An electron in a layer with a Coulomb-like wall potential and an electric field: hypervirial bounds

In effective atomic units, H = −½ d²/dz² − 1/z + 0.25z acts in the 1D continuum region 0 < z < 3, with ψ = 0 on both walls. The electric force is 0.25, towards the left wall. Use moments of the density to locate E, the lowest level, and its force on the wall at z = R = 3, meaning −∂E/∂R at fixed potential.

Bounds, including intermediate ones, are rounded outwards (lower ones down, upper ones up). Gaps come from the printed numbers.

With z = 3x and e = 18E, u = ψ obeys −u″ + Qu = eu, where Q = −6/x + (27/2)x. Let ∫u² dx = 1 and w = u′(1)². For g(0) = 0, the commutator with g∂ + ∂g gives ⟨Dg⟩ = g(1)w, where Dg = ½g‴ + 2(e − Q)g′ − Q′g. So
  g = x: w = 2e + 6⟨1/x⟩ − (81/2)⟨x⟩
  g = x²: w = 4e⟨x⟩ + 18 − (135/2)⟨x²⟩
  g = x³: w = 6e⟨x²⟩ + 3 + 30⟨x⟩ − (189/2)⟨x³⟩
  g = x⁴: w = 8e⟨x³⟩ + 12⟨x⟩ + 42⟨x²⟩ − (243/2)⟨x⁴⟩
  g = x⁵: w = 10e⟨x⁴⟩ + 30⟨x²⟩ + 54⟨x³⟩ − (297/2)⟨x⁵⟩
  g = x⁶: w = 12e⟨x⁵⟩ + 60⟨x³⟩ + 66⟨x⁴⟩ − (351/2)⟨x⁶⟩
  g = x⁷: w = 14e⟨x⁶⟩ + 105⟨x⁴⟩ + 78⟨x⁵⟩ − (405/2)⟨x⁷⟩
If Dg > 0 inside and g(1) ≤ 0, the two sides have opposite signs, so no level has that e. Dg is linear in e, so checking two energies excludes all between. The windows below are placed knowing the levels, from local-energy bounds.

The term 0.25z is at least 0. Removing the wall at z = 3 lowers every level, to the Coulomb level n = 1, so E ≥ −1²/(2·1²) = −0.5000. The search therefore starts at e = −9.

g = 2x − 23x² + 73x³ − 110x⁴ + 82x⁵ − 25x⁶ has g(1) = −1 and
  x·Dg = e(4x − 92x² + 438x³ − 880x⁴ + 820x⁵ − 300x⁶) + 12 − 195x + 789x² − (1215/2)x³ − (7941/2)x⁴ + 11715x⁵ − 12177x⁶ + (8775/2)x⁷.
At e = −9 that is 12 − 231x + 1617x² − (9099/2)x³ + (7899/2)x⁴ + 4335x⁵ − 9477x⁶ + (8775/2)x⁷, which stays above 0.49 on 0 < x < 1, coming closest near x = 0.47.
At e = −8 that is 12 − 227x + 1525x² − (8223/2)x³ + (6139/2)x⁴ + 5155x⁵ − 9777x⁶ + (8775/2)x⁷, which stays above 0.16 on 0 < x < 1, coming closest near x = 0.47.
This excludes −9 ≤ e ≤ −8.

g = x − 20x² + 83x³ − 166x⁴ + 182x⁵ − 106x⁶ + 26x⁷ has g(1) = 0 and
  x·Dg = e(2x − 80x² + 498x³ − 1328x⁴ + 1820x⁵ − 1272x⁶ + 364x⁷) + 6 − 111x + (915/2)x² − 162x³ − (8751/2)x⁴ + 15903x⁵ − 24999x⁶ + 18603x⁷ − 5265x⁸.
At e = −8 that is 6 − 127x + (2195/2)x² − 4146x³ + (12497/2)x⁴ + 1343x⁵ − 14823x⁶ + 15691x⁷ − 5265x⁸, which stays above 0.68 on 0 < x < 1, coming closest near x = 0.38.
At e = −6 that is 6 − 123x + (1875/2)x² − 3150x³ + (7185/2)x⁴ + 4983x⁵ − 17367x⁶ + 16419x⁷ − 5265x⁸, which stays above 0.038 on 0 < x < 1, coming closest near x = 0.15.
This excludes −8 ≤ e ≤ −6.

g = −26x² + 170x³ − 422x⁴ + 514x⁵ − 313x⁶ + 77x⁷ has g(1) = 0 and
  x·Dg = e(−104x² + 1020x³ − 3376x⁴ + 5140x⁵ − 3756x⁶ + 1078x⁷) + 42x + 36x² − 549x³ − 7089x⁴ + 38700x⁵ − 70323x⁶ + (109863/2)x⁷ − (31185/2)x⁸.
At e = 5 that is 42x − 484x² + 4551x³ − 23969x⁴ + 64400x⁵ − 89103x⁶ + (120643/2)x⁷ − (31185/2)x⁸, which stays above 0.25x on 0 < x < 1, coming closest near x = 0.41.
At e = 11 that is 42x − 1108x² + 10671x³ − 44225x⁴ + 95240x⁵ − 111639x⁶ + (133579/2)x⁷ − (31185/2)x⁸, which stays above 2x on 0 < x < 1, coming closest near x = 0.09.
This excludes 5 ≤ e ≤ 11.

Local-energy bounds show that the lowest level is the only one between e = −6 and 5, with the next Δ ≈ 29.8 higher. For each degree of g, linear programs extend chains of excluded windows inwards from those two values until the steps become small, each aimed part of the way to the known level and checked exactly. On what is left, any g with g(1) = 1 puts w between the extremes of Dg.
degree | new windows | e ≥ | e ≤ | gap/Δ | w ≥ | w ≤ | seconds
4 | 0 | −6 | 5 | 0.37 | 0 | 12 | 0.06
6 | 0 | −6 | 5 | 0.37 | 0 | 11 | 0.08
8 | 11 | −4.2 | −0.6 | 0.12 | 2.8 | 4.9 | 0.3
10 | 18 | −3.4 | −1.9 | 0.050 | 3.30 | 4.14 | 0.5
12 | 25 | −3.10 | −2.35 | 0.025 | 3.45 | 3.87 | 0.8
14 | 4 | −3.00 | −2.36 | 0.021 | 3.50 | 3.86 | 0.3
16 | 4 | −2.88 | −2.37 | 0.017 | 3.57 | 3.86 | 0.4
The best of these give −0.160 ≤ E ≤ −0.131, and the force w/(2R³) = w/54 lies between 0.0661 and 0.0715.

The eigenfunction has e ≈ −2.641, ⟨1/x⟩ ≈ 3.899, ⟨x⟩ ≈ 0.3558 and ⟨x²⟩ ≈ 0.1562 (uncertified), so the first relation reads w ≈ −5.282 + 23.394 − 14.410 ≈ 3.70.